Casimir bounds for Cr₁₂ as a polyhedron of 14 triangles and 3 quadrilaterals

All 12 sites are Cr³⁺ (s = 3/2). H = Σ J Sᵢ·Sⱼ over 27 bonds (model values, cm⁻¹):
J = 12 on the path 1–2–…–12, 1–3, 1–4, 1–9, 2–6, 2–9, 3–6, 4–11, 4–12, 5–7, 5–11, 6–8, 7–10, 7–11, 8–10, 9–12, 10–12
Bound E₀, the lowest of its 1.7×10⁷ energies, by splitting H into solvable pieces.

Bounds are rounded outwards (lower ones down, upper ones up). Gaps, the slack and its shares come from the printed numbers.

If H is a sum of pieces, E₀ is at least the sum of their lowest eigenvalues. S(A) sums the spins on the sites A, so S(A)² = Σ s(s+1) + 2Σ Sᵢ·Sⱼ. Two such spins of sizes a and b, coupled to c (written a ⊗ b → c), have S(A)·S(B) = [c(c+1) − a(a+1) − b(b+1)]/2. Images are under the 6 symmetries generated by (2 3)(4 9)(5 8)(10 11) and (1 2)(4 6)(7 11)(8 12).

Minimizing each bond, E₀ ≥ −27×12×(3/2)×(3/2 + 1) = −1215. That would need S₄·S(1,3,5,11,12) = −5×3.75 = −18.75, below its minimum −12.75.

A star is a site with some of its neighbours. A linear program shares the couplings among stars:
  6 S₄·S(1,3,5,11,12) ≥ −6×(3/2)×(15/2 + 1) = −76.5; likewise S₆·S(2,3,5,7,8) and S₉·S(1,2,8,10,12)
  6 S₇·S(5,6,8,10,11) ≥ −6×(3/2)×(15/2 + 1) = −76.5; likewise S₁₀·S(7,8,9,11,12) and S₁₁·S(4,5,7,10,12)
  6 S₁·S(2,3,4,9) ≥ −6×(3/2)×(6 + 1) = −63; likewise S₂·S(1,3,6,9) and S₃·S(1,2,4,6)
  6 S₅·S(4,6,7,11) ≥ −6×(3/2)×(6 + 1) = −63; likewise S₈·S(6,7,9,10) and S₁₂·S(4,9,10,11)
Pairs in several pieces get their full J: 2×6 = 12 on 1–2, 1–4, 4–5, 4–11, 5–7, 7–10 (and pairs equivalent by symmetry). So E₀ ≥ −3×76.5 − 3×76.5 − 3×63 − 3×63 = −837. No weights do better: ⟨Sᵢ·Sⱼ⟩ = −3 on 1–2, 4–11; −2.25 on 1–4, 7–10; −2.625 on 4–5, 5–7 (and images) obeys all such inequalities at this energy. But it makes S(1,2,3)² = 11.25 + 2×(−3×3) = −6.75, below its minimum 0.75.

Adding triangles:
  6 S(1,2,9)² ≥ 6×(1/2)×(3/2) = 4.5; likewise S(1,3,4)² and S(2,3,6)²
  6 S₄·S(5,12) ≥ −6×(3/2)×(3 + 1) = −36; likewise S₆·S(5,8) and S₉·S(8,12)
  3 S(4,5,11)² ≥ 3×(1/2)×(3/2) = 2.25; likewise S(4,11,12)², S(5,6,7)², S(6,7,8)², S(8,9,10)² and S(9,10,12)²
  3 S(5,7,11)² ≥ 3×(1/2)×(3/2) = 2.25; likewise S(7,8,10)² and S(10,11,12)²
  3 S(7,10,11)² ≥ 3×(1/2)×(3/2) = 2.25
Pairs in several pieces get their full J: 2×6 = 12 on 4–5, 4–11, 5–7, 7–10 (and pairs equivalent by symmetry). Subtract the squares' s(s+1) terms, 144×3.75 = 540. So E₀ ≥ 3×4.5 − 3×36 + 6×2.25 + 3×2.25 + 2.25 − 540 = −612. Bicliques such as S(1,2)·S(3,9) gain nothing.

Any state's mean energy bounds E₀ from above. A collinear state with 4, 6, 7, 9, 10 down frustrates 1–2, 1–3, 2–3, 5–11, 6–7, 7–10, 9–10, 11–12 and gives −19×27 + 8×27 = −297. In a coupled state Sᵢ acts as gᵢS(A) (projection theorem), with g = 1 at first. Joining A to B adds the energy K times the product S(A)·S(B), where K = Σ J gᵢgⱼ over the bonds between them:
  Align S(4,9) to 3: g = 1/2.
  Align S(5,8) to 3: g = 1/2.
  Align S(10,11) to 3: g = 1/2, inner bonds 12×2.25 = 27.
  S₂ with S₃, 3/2 ⊗ 3/2 → 1: product (2 − 3.75 − 3.75)/2 = −2.75, K = 12, energy −33; g scales by 1/2 and 1/2.
  S(2,3) with S(5,8), 1 ⊗ 3 → 4: product (20 − 2 − 12)/2 = 3, K = 0, energy 0; g scales by (2 + 3)/20 = 1/4 and 3/4.
  S₇ with S(10,11), 3/2 ⊗ 3 → 3/2: product (3.75 − 3.75 − 12)/2 = −6, K = 2×12×(1/2) = 12, energy −72; g scales by (3.75 − 6)/3.75 = −3/5 and 8/5.
  S(2,3,5,8) with S₆, 4 ⊗ 3/2 → 5/2: product (8.75 − 20 − 3.75)/2 = −7.5, K = 2×12×(1/8) + 2×12×(3/8) = 12, energy −90; g scales by (20 − 7.5)/8.75 = 10/7 and −3/7.
  S(2,3,5,6,8) with S₁₂, 5/2 ⊗ 3/2 → 4: product (20 − 8.75 − 3.75)/2 = 3.75, K = 0, energy 0; g scales by (8.75 + 3.75)/20 = 5/8 and 3/8.
  S(2,3,5,6,8,12) with S(7,10,11), 4 ⊗ 3/2 → 5/2: product (8.75 − 20 − 3.75)/2 = −7.5, K = 2×12×(−3/5)×(75/224) + 2×12×(75/224)×(4/5) + 12×(−3/5)×(−15/56) + 2×12×(3/8)×(4/5) = 1503/140, energy −4509/56; g scales by (20 − 7.5)/8.75 = 10/7 and −3/7.
  S₁ with S(2,3,5,6,7,8,10,11,12), 3/2 ⊗ 5/2 → 4: product (20 − 3.75 − 8.75)/2 = 3.75, K = 2×12×(125/784) = 375/98, energy 5625/392; g scales by (3.75 + 3.75)/20 = 3/8 and 5/8.
  S(1,2,3,5,6,7,8,10,11,12) with S(4,9), 4 ⊗ 3 → 1: product (2 − 20 − 12)/2 = −15, K = 2×12×(3/8)×(1/2) + 2×12×(625/6272)×(1/2) + 2×12×(1875/6272)×(1/2) + 2×12×(−3/14)×(1/2) + 2×12×(75/224)×(1/2) = 2103/196, energy −31545/196.
So E₀ ≤ 27 − 33 − 72 − 90 − 4509/56 + 5625/392 − 31545/196 = −38721/98, with S = 1.

method | certified E₀ | relative gap to −440.89
27 bonds | ≥ −1215.00 | 176%
+ 222 stars | ≥ −837.00 | 90%
+ 14 triangles | ≥ −612.00 | 39%
+ 18 bicliques | ≥ −612.00 | 39%
+ mixtures of S(A)², S(B)², S(A)·S(B) on pairs, ≤ 6 connected sites, stars or bicliques (0.2 s) | ≥ −502.01 | 14%
SDP, ⟨O†O⟩ ≥ 0 for O linear in the spins (16 moments, <0.1 s) | ≥ −591.94 | 34%
SDP, O quadratic (426 moments, 0.4 s) | ≥ −462.32 | 4.9%
collinear | ≤ −297.00 | 33%
coupled | ≤ −395.11 | 10%
matrix-product state (80 multiplets kept, S = 1, 5 s) | ≤ −440.89 | 0

Uncertified ⟨Sᵢ·Sⱼ⟩, averaged over images, in the matrix-product state (coupled state in brackets): −0.81 (−0.52) on 1–2, −1.63 (−1.50) on 1–4, −2.07 (−2.52) on 4–5, −0.51 (0.67) on 4–11, −1.21 (−0.92) on 5–7, −1.09 (−1.25) on 7–10. The last split's slack, −440.89 + 612 = 171.11, divides among its pieces by how far their means in that state (from unrounded correlations) exceed their minima:
piece | mean | minimum | share with images
3 S(4,5,11)² | 11.0 | 2.25 | 31%
6 S(1,2,9)² | 18.6 | 4.5 | 25%
6 S₄·S(5,12) | −24.8 | −36 | 20%
3 S(5,7,11)² | 12.6 | 2.25 | 18%
3 S(7,10,11)² | 14 | 2.25 | 7%
Rounding makes the shares total 101%.